Bazley's projection for a perturbed oscillator in three dimensions

(a) A particle in three dimensions has H = −∇² + V with V = V₀ + P, V₀ = r² and P = r²/(r² + 2) (ħ²/2m = 1). E₀ is its lowest energy with angular momentum ℓ = 2. Bound E₀ from below using only matrix elements of 1/P.
(b) As in (a), with P = 2r²/(r² + 2).

Bounds are rounded outwards (lower ones down, upper ones up). Gaps and percentages come from the rounded numbers as printed.

(a) Writing ψ = r²Yf(r), with Y a spherical harmonic, makes f a radial function in 7 dimensions, with ∇²f = f″ + 6f′/r and weight r⁶.

With V₀ alone the levels are eₙ = 4n + 7, so E₀ ≥ 7. As P > 0, Cauchy–Schwarz gives P ≥ Σ|φᵢ⟩(M⁻¹)ᵢⱼ⟨φⱼ| over the first few eigenfunctions, with Mᵢⱼ = (φᵢ, φⱼ/P). This leaves all other levels unmoved. Here 1/P = 1 + 2/r². In units of ‖φ₀‖², integrals are averages over e^(−r²), with ⟨rⁿ⁺²⟩/⟨rⁿ⟩ = (n + 7)/2.

Start with φ₀ = e^(−r²/2):
  M₀₀ = ⟨2/r² + 1⟩ = 4/5 + 1 = 9/5
The lowest level moves to 7 + 5/9 = 68/9, which is under e₁ = 11 and so bounds E₀.

Add φ₁ = (1 − 2r²/7)e^(−r²/2), of energy 11 and squared norm 2/7:
  M₀₁ = ⟨2/r² + 3/7 − 2r²/7⟩ = 4/5 + 3/7 − 1 = 8/35
  M₁₁ = ⟨2/r² − 1/7 − 20r²/49 + 4r⁴/49⟩ = 4/5 − 1/7 − 10/7 + 9/7 = 18/35
On this span the operator is diag(e) + M⁻¹diag(‖φ‖²) = [[812/107, −8/107], [−28/107, 1240/107]]. Its characteristic equation 107E² − 2052E + 9408 = 0 has no root below 7.5838, which is under e₂ = 15 and so bounds E₀.

Add φ₂ = (1 − 4r²/7 + 4r⁴/63)e^(−r²/2), of energy 15 and squared norm 8/63:
  M₀₂ = ⟨2/r² − 1/7 − 4r²/9 + 4r⁴/63⟩ = 4/5 − 1/7 − 14/9 + 1 = 32/315
  M₁₂ = ⟨2/r² − 5/7 − 178r²/441 + 4r⁴/21 − 8r⁶/441⟩ = 4/5 − 5/7 − 89/63 + 3 − 11/7 = 32/315
  M₂₂ = ⟨2/r² − 9/7 − 104r²/441 + 136r⁴/441 − 256r⁶/3969 + 16r⁸/3969⟩ = 4/5 − 9/7 − 52/63 + 34/7 − 352/63 + 143/63 = 8/35
On this span the operator is diag(e) + M⁻¹diag(‖φ‖²) = [[11900/1567, −104/1567, −32/1567], [−364/1567, 18232/1567, −176/1567], [−252/1567, −396/1567, 24468/1567]]. Its characteristic equation 1567E³ − 54600E² + 608880E − 2161152 = 0 has no root below 7.5898, which is under e₃ = 19 and so bounds E₀.

Upper bound. Take f = (2 + r²)φ with φ = e^(−3r²/4), where the prefactor cancels the denominator of P. Averaging over the normalized φ², ⟨rⁿ⁺²⟩/⟨rⁿ⟩ = (n + 7)/3, so ⟨r²⟩ = 7/3, ⟨r⁴⟩ = 7 and ⟨r⁶⟩ = 77/3. Then
  norm = ⟨r⁴ + 4r² + 4⟩ = 7 + 28/3 + 4 = 61/3
  kinetic = ⟨9r⁶/4 + 3r⁴ + r²⟩ = 231/4 + 21 + 7/3 = 973/12
  potential = ⟨r⁶ + 5r⁴ + 6r²⟩ = 77/3 + 35 + 14 = 224/3
and E₀ ≤ (973/12 + 224/3)/(61/3) = 1869/244 < 7.6599.

So 7.5898 ≤ E₀ ≤ 7.6599, a gap of 12% of the shift that P causes (0.592). Numerically (uncertified) E₀ ≈ 7.59178. On the same scale the lower bounds 7.0000, 7.5555, 7.5838 and 7.5898 miss it by 100%, 6.1%, 1.3% and 0.33%, and the upper by 12%.

(b) With V₀ alone the levels are eₙ = 4n + 7, so E₀ ≥ 7. Here 1/P = 1/2 + 1/r².

Start with φ₀ = e^(−r²/2):
  M₀₀ = ⟨1/r² + 1/2⟩ = 2/5 + 1/2 = 9/10
The lowest level moves to 7 + 10/9 = 73/9, which is under e₁ = 11 and so bounds E₀.

Add φ₁ = (1 − 2r²/7)e^(−r²/2), of energy 11 and squared norm 2/7:
  M₀₁ = ⟨1/r² + 3/14 − r²/7⟩ = 2/5 + 3/14 − 1/2 = 4/35
  M₁₁ = ⟨1/r² − 1/14 − 10r²/49 + 2r⁴/49⟩ = 2/5 − 1/14 − 5/7 + 9/14 = 9/35
On this span the operator is diag(e) + M⁻¹diag(‖φ‖²) = [[875/107, −16/107], [−56/107, 1303/107]]. Its characteristic equation 107E² − 2178E + 10647 = 0 has no root below 8.158, which is under e₂ = 15 and so bounds E₀.

Add φ₂ = (1 − 4r²/7 + 4r⁴/63)e^(−r²/2), of energy 15 and squared norm 8/63:
  M₀₂ = ⟨1/r² − 1/14 − 2r²/9 + 2r⁴/63⟩ = 2/5 − 1/14 − 7/9 + 1/2 = 16/315
  M₁₂ = ⟨1/r² − 5/14 − 89r²/441 + 2r⁴/21 − 4r⁶/441⟩ = 2/5 − 5/14 − 89/126 + 3/2 − 11/14 = 16/315
  M₂₂ = ⟨1/r² − 9/14 − 52r²/441 + 68r⁴/441 − 128r⁶/3969 + 8r⁸/3969⟩ = 2/5 − 9/14 − 26/63 + 17/7 − 176/63 + 143/126 = 4/35
On this span the operator is diag(e) + M⁻¹diag(‖φ‖²) = [[12831/1567, −208/1567, −64/1567], [−728/1567, 19227/1567, −352/1567], [−504/1567, −792/1567, 25431/1567]]. Its characteristic equation 1567E³ − 57489E² + 677413E − 2551731 = 0 has no root below 8.1709, which is under e₃ = 19 and so bounds E₀.

Upper bound. Take f = (2 + r²)φ with φ = e^(−3r²/4), where the prefactor cancels the denominator of P. Averaging over the normalized φ², ⟨rⁿ⁺²⟩/⟨rⁿ⟩ = (n + 7)/3, so ⟨r²⟩ = 7/3, ⟨r⁴⟩ = 7 and ⟨r⁶⟩ = 77/3. Then
  norm = ⟨r⁴ + 4r² + 4⟩ = 7 + 28/3 + 4 = 61/3
  kinetic = ⟨9r⁶/4 + 3r⁴ + r²⟩ = 231/4 + 21 + 7/3 = 973/12
  potential = ⟨r⁶ + 6r⁴ + 8r²⟩ = 77/3 + 42 + 56/3 = 259/3
and E₀ ≤ (973/12 + 259/3)/(61/3) = 2009/244 < 8.2337.

So 8.1709 ≤ E₀ ≤ 8.2337, a gap of 5.3% of the shift that P causes (1.18). Numerically (uncertified) E₀ ≈ 8.17571. On the same scale the lower bounds 7.0000, 8.1111, 8.1580 and 8.1709 miss it by 100%, 5.5%, 1.5% and 0.41%, and the upper by 4.9%.